Keeping one direction of a positive remainder for a quadratic-plus-quartic potential in three dimensions

(a) A particle in three dimensions has H = −∇² + V with V = 9r⁴ + r²/4 (ħ²/2m = 1). E₀ is its lowest energy with angular momentum ℓ = 1. Compare V with a solvable potential, then improve that bound by the Cauchy–Schwarz inequality.
(b) As in (a), with ℓ = 2.

Bounds are rounded outwards (lower ones down, upper ones up). Percentages come from the rounded numbers as printed.

(a) Writing ψ = rYf(r), with Y a spherical harmonic, makes f a radial function in 5 dimensions, with ∇²f = f″ + 4f′/r and weight r⁴.

With the harmonic potential V₀ = 81r²/4, H₀ has levels eₙ = (9/2)(4n + 5). It has φ = e^(−9r²/4) at energy e₀ = 45/2 and a gap Δ = 18 above it. The remainder P = V − V₀ + 100/9 is nonnegative,
  V − V₀ + 100/9 = 9r⁴ − 20r² + 100/9 = 9(r² − 10/9)² ≥ 0
and dropping it gives E₀ ≥ 45/2 − 100/9 = 205/18.

Keep instead P ≥ |Pφ⟩⟨Pφ|/⟨P⟩ and H₀ ≥ e₀ + Δ(1 − |φ⟩⟨φ|). Their sum exceeds e₀ by at least the lower eigenvalue δ of a 2 × 2 matrix on the span of φ and Pφ, with trace Δ + ⟨P²⟩/⟨P⟩ and determinant Δ⟨P⟩. Averaging over the normalized φ², ⟨rⁿ⁺²⟩/⟨rⁿ⟩ = (n + 5)/9, so ⟨r²⟩ = 5/9, ⟨r⁴⟩ = 35/81, ⟨r⁶⟩ = 35/81 and ⟨r⁸⟩ = 385/729. Then
  ⟨P⟩ = ⟨9r⁴ − 20r² + 100/9⟩ = 35/9 − 100/9 + 100/9 = 35/9
  ⟨P²⟩ = ⟨81r⁸ − 360r⁶ + 600r⁴ − 4000r²/9 + 10000/81⟩ = 385/9 − 1400/9 + 7000/27 − 20000/81 + 10000/81 = 1865/81
  trace = 18 + (1865/81)/(35/9) = 1507/63 and determinant = 70
so E₀ ≥ 205/18 + δ = 205/18 + 1507/126 − √((1507/126)² − 70) > 14.802. From above, φ itself gives E₀ ≤ 205/18 + 35/9 = 275/18 < 15.278.

Take f = (1 + r²)φ with φ = e^(−5r²/2), so that f′/φ = −5r³ − 3r. Averaging over the normalized φ², ⟨rⁿ⁺²⟩/⟨rⁿ⟩ = (n + 5)/10, so ⟨r²⟩ = 1/2, ⟨r⁴⟩ = 7/20, ⟨r⁶⟩ = 63/200 and ⟨r⁸⟩ = 693/2000. Then
  norm = ⟨r⁴ + 2r² + 1⟩ = 7/20 + 1 + 1 = 47/20
  kinetic = ⟨25r⁶ + 30r⁴ + 9r²⟩ = 63/8 + 21/2 + 9/2 = 183/8
  potential = ⟨9r⁸ + 73r⁶/4 + 19r⁴/2 + r²/4⟩ = 6237/2000 + 4599/800 + 133/40 + 1/8 = 49269/4000
and E₀ ≤ (183/8 + 49269/4000)/(47/20) = 140769/9400 < 14.976.

So 14.802 ≤ E₀ ≤ 14.976, a gap of 1.2% of the height above the bottom of the well. Numerically (uncertified) E₀ ≈ 14.9460. On the same scale the lower bounds 11.388 and 14.802 miss it by 24% and 0.96%, and the upper bounds 15.278 and 14.976 by 2.2% and 0.20%. The projection recovers 96% of what dropping P lost.

(b) Writing ψ = r²Yf(r), with Y a spherical harmonic, makes f a radial function in 7 dimensions, with ∇²f = f″ + 6f′/r and weight r⁶.

With the harmonic potential V₀ = 81r²/4, H₀ has levels eₙ = (9/2)(4n + 7). It has φ = e^(−9r²/4) at energy e₀ = 63/2 and a gap Δ = 18 above it. The remainder P = V − V₀ + 100/9 is nonnegative,
  V − V₀ + 100/9 = 9r⁴ − 20r² + 100/9 = 9(r² − 10/9)² ≥ 0
and dropping it gives E₀ ≥ 63/2 − 100/9 = 367/18.

Averaging over the normalized φ², ⟨rⁿ⁺²⟩/⟨rⁿ⟩ = (n + 7)/9, so ⟨r²⟩ = 7/9, ⟨r⁴⟩ = 7/9, ⟨r⁶⟩ = 77/81 and ⟨r⁸⟩ = 1001/729. Then
  ⟨P⟩ = ⟨9r⁴ − 20r² + 100/9⟩ = 7 − 140/9 + 100/9 = 23/9
  ⟨P²⟩ = ⟨81r⁸ − 360r⁶ + 600r⁴ − 4000r²/9 + 10000/81⟩ = 1001/9 − 3080/9 + 1400/3 − 28000/81 + 10000/81 = 121/9
  trace = 18 + (121/9)/(23/9) = 535/23 and determinant = 46
so E₀ ≥ 367/18 + δ = 367/18 + 535/46 − √((535/46)² − 46) > 22.571. From above, φ itself gives E₀ ≤ 367/18 + 23/9 = 413/18 < 22.945.

Take f = (1 + 5r²/3)φ with φ = e^(−11r²/4), so that f′/φ = −55r³/6 − 13r/6. Averaging over the normalized φ², ⟨rⁿ⁺²⟩/⟨rⁿ⟩ = (n + 7)/11, so ⟨r²⟩ = 7/11, ⟨r⁴⟩ = 63/121, ⟨r⁶⟩ = 63/121 and ⟨r⁸⟩ = 819/1331. Then
  norm = ⟨25r⁴/9 + 10r²/3 + 1⟩ = 175/121 + 70/33 + 1 = 1658/363
  kinetic = ⟨3025r⁶/36 + 715r⁴/18 + 169r²/36⟩ = 175/4 + 455/22 + 1183/396 = 13349/198
  potential = ⟨25r⁸ + 1105r⁶/36 + 59r⁴/6 + r²/4⟩ = 20475/1331 + 7735/484 + 1239/242 + 7/44 = 97545/2662
and E₀ ≤ (13349/198 + 97545/2662)/(1658/363) < 22.784.

So 22.571 ≤ E₀ ≤ 22.784, a gap of 0.94% of the height above the bottom of the well. Numerically (uncertified) E₀ ≈ 22.7582. On the same scale the lower bounds 20.388 and 22.571 miss it by 10% and 0.82%, and the upper bounds 22.945 and 22.784 by 0.82% and 0.11%. The projection recovers 92% of what dropping P lost.